Ground-state bootstrap of a circuit of four Josephson junctions on three islands

Superconducting islands 1, 2 and 3 and the ground, 0, are joined by the junctions 1–0 (two pairs at a time), 1–2, 2–0 and 3–0. A junction of the default area, 1, has capacitance C and Josephson energy 15, in units of e²/2C. A further capacitance 2C joins each of 1–2 and 2–3. H = 4nᵀc⁻¹n + V, where c is the capacitance matrix in units of C, nⱼ = −i ∂/∂φⱼ counts Cooper pairs, with no cut-off, and
  V = −15 cos φ₂ − 15 cos φ₃ − 15 cos 2φ₁ − 15 cos(φ₁ − φ₂).
Bound the ground energy E₀ on both sides.

Bounds, including derived ones, are rounded outwards (lower ones down, upper ones up). Gaps and growth factors come from the printed numbers.

Here c = [4, −3, 0; −3, 6, −2; 0, −2, 3], so the charging energy is (56n₁² + 72n₁n₂ + 48n₁n₃ + 48n₂² + 64n₂n₃ + 60n₃²)/29. The ground state is invariant under (φ₁, φ₂, φ₃) → (−φ₁, −φ₂, −φ₃). For an angle θ, write i[H, θ] = 2κm with [θ, m] = i, and V′ = i[m, V]. The stationarity of m sin tθ is the recursion 2κt⟨m cos tθ m⟩ = ⟨V′ sin tθ⟩ − ½κt³⟨cos tθ⟩. For instance, at t = 1:
  θ = 2φ₁: κ = 224/29, m = (14n₁ + 9n₂ + 6n₃)/28, V′ = (135 sin φ₂ + 90 sin φ₃ + 420 sin 2φ₁ + 75 sin(φ₁ − φ₂))/28
    ⟨m cos θ m⟩ = (12180 − 6272⟨cos 2φ₁⟩ + 2175⟨cos(φ₁ + φ₂)⟩ − 3915⟨cos(2φ₁ + φ₂)⟩ − 2610⟨cos(2φ₁ + φ₃)⟩ + 2610⟨cos(2φ₁ − φ₃)⟩ + 3915⟨cos(2φ₁ − φ₂)⟩ − 12180⟨cos 4φ₁⟩ − 2175⟨cos(3φ₁ − φ₂)⟩)/25088
  θ = φ₁ − φ₂: κ = 32/29, m = 0.625n₁ − 0.375n₂ − 0.25n₃, V′ = −5.625 sin φ₂ − 3.75 sin φ₃ + 18.75 sin 2φ₁ + 15 sin(φ₁ − φ₂)
    ⟨m cos θ m⟩ = (3480 + 1305⟨cos φ₁⟩ + 4350⟨cos(φ₁ + φ₂)⟩ − 256⟨cos(φ₁ − φ₂)⟩ + 870⟨cos(φ₁ − φ₂ + φ₃)⟩ − 870⟨cos(φ₁ − φ₂ − φ₃)⟩ − 1305⟨cos(φ₁ − 2φ₂)⟩ − 4350⟨cos(3φ₁ − φ₂)⟩ − 3480⟨cos(2φ₁ − 2φ₂)⟩)/1024

For a real periodic F, H is the local energy ε = (H exp F)/exp F plus a positive form in the operators ∂ⱼ − ∂ⱼF. Take
  F = 1.2 cos φ₂ + 1.3 cos φ₃ + 0.7 cos 2φ₁ + 2.5 cos(φ₁ − φ₂)
  ∂₁F = −1.4 sin 2φ₁ − 2.5 sin(φ₁ − φ₂)
  ∂₂F = −1.2 sin φ₂ + 2.5 sin(φ₁ − φ₂)
  ∂₃F = −1.3 sin φ₃
  ε = (−12007 − 1800 cos φ₁ − 18870 cos φ₂ − 17850 cos φ₃ − 13910 cos 2φ₁ − 3500 cos(φ₁ + φ₂) − 17750 cos(φ₁ − φ₂) + 1728 cos 2φ₂ + 2496 cos(φ₂ + φ₃) − 2496 cos(φ₂ − φ₃) + 2535 cos 2φ₃ + 3024 cos(2φ₁ + φ₂) + 2184 cos(2φ₁ + φ₃) − 2184 cos(2φ₁ − φ₃) − 3024 cos(2φ₁ − φ₂) − 1300 cos(φ₁ − φ₂ + φ₃) + 1300 cos(φ₁ − φ₂ − φ₃) + 1800 cos(φ₁ − 2φ₂) + 2744 cos 4φ₁ + 3500 cos(3φ₁ − φ₂) + 5000 cos(2φ₁ − 2φ₂))/1450
A sum of squares proves ε ≥ −47.9, so E₀ ≥ −47.9.

At level L, an operator O combines products of up to L of V's exponentials, and of up to L − 1 with one nⱼ. Every state has ⟨O†O⟩ ≥ 0, and the ground state is stationary and has ⟨O†[H, O]⟩ ≥ 0 too. The least and greatest ⟨H⟩ that they allow bound E₀, by exactly checked semidefinite duals. The gap is from the lower bound to the best trial energy, relative to the zero-point energy, E₀ − min V ≈ 14.5.

L | operators | lower, from ⟨O†O⟩ alone | lower | upper | gap | seconds
1 | 12 | −46.6 | −46.42 | none | 0.065 | 0.1
2 | 68 | −45.4862 | −45.4821 | −19.4 | 9.7×10⁻⁵ | 12

Trial states give E₀ ≤ −43.3 (a product state) and E₀ ≤ −45.4807 (all |nⱼ| ≤ 13). With constraints left out at level 2:

restriction | lower | distance from the best trial energy grows by
no exponential multiplies an nⱼ | −45.513 | ×23
⟨O†[H, O]⟩ ≥ 0 only at level 1, stationarity kept | −45.4859 | ×3.7
no new operator uses φ₂ | −45.495 | ×10

The constraints bound other means too. The last two columns are uncertified.

mean of | certified at level 2, with ⟨H⟩ ≤ the trial energy | an optimum of ⟨O†O⟩ ≥ 0 at level 1 | product state
cos 2φ₁ | [0.76529, 0.76548] | 0.77 | 0.77
cos(φ₁ − φ₂) | [0.93019, 0.93033] | 0.93 | 0.86
cos φ₂ | [0.91991, 0.92007] | 0.92 | 0.92
cos φ₃ | [0.87751, 0.87785] | 0.88 | 0.87

O = 0.9 sin φ₂ − sin φ₃ − 0.4 sin(φ₁ − φ₂) has zero mean, ⟨O[H, O]⟩ ≤ 1.424 and ⟨O²⟩ ≥ 0.276, so E₁ − E₀ ≤ 5.160 (diagonalization gives 4.919). The harmonic approximation min V + ½Σω, with min V ≈ −60 and ω ≈ 5.20, 8.45, 16.68, gives −44.835, which is provably too high.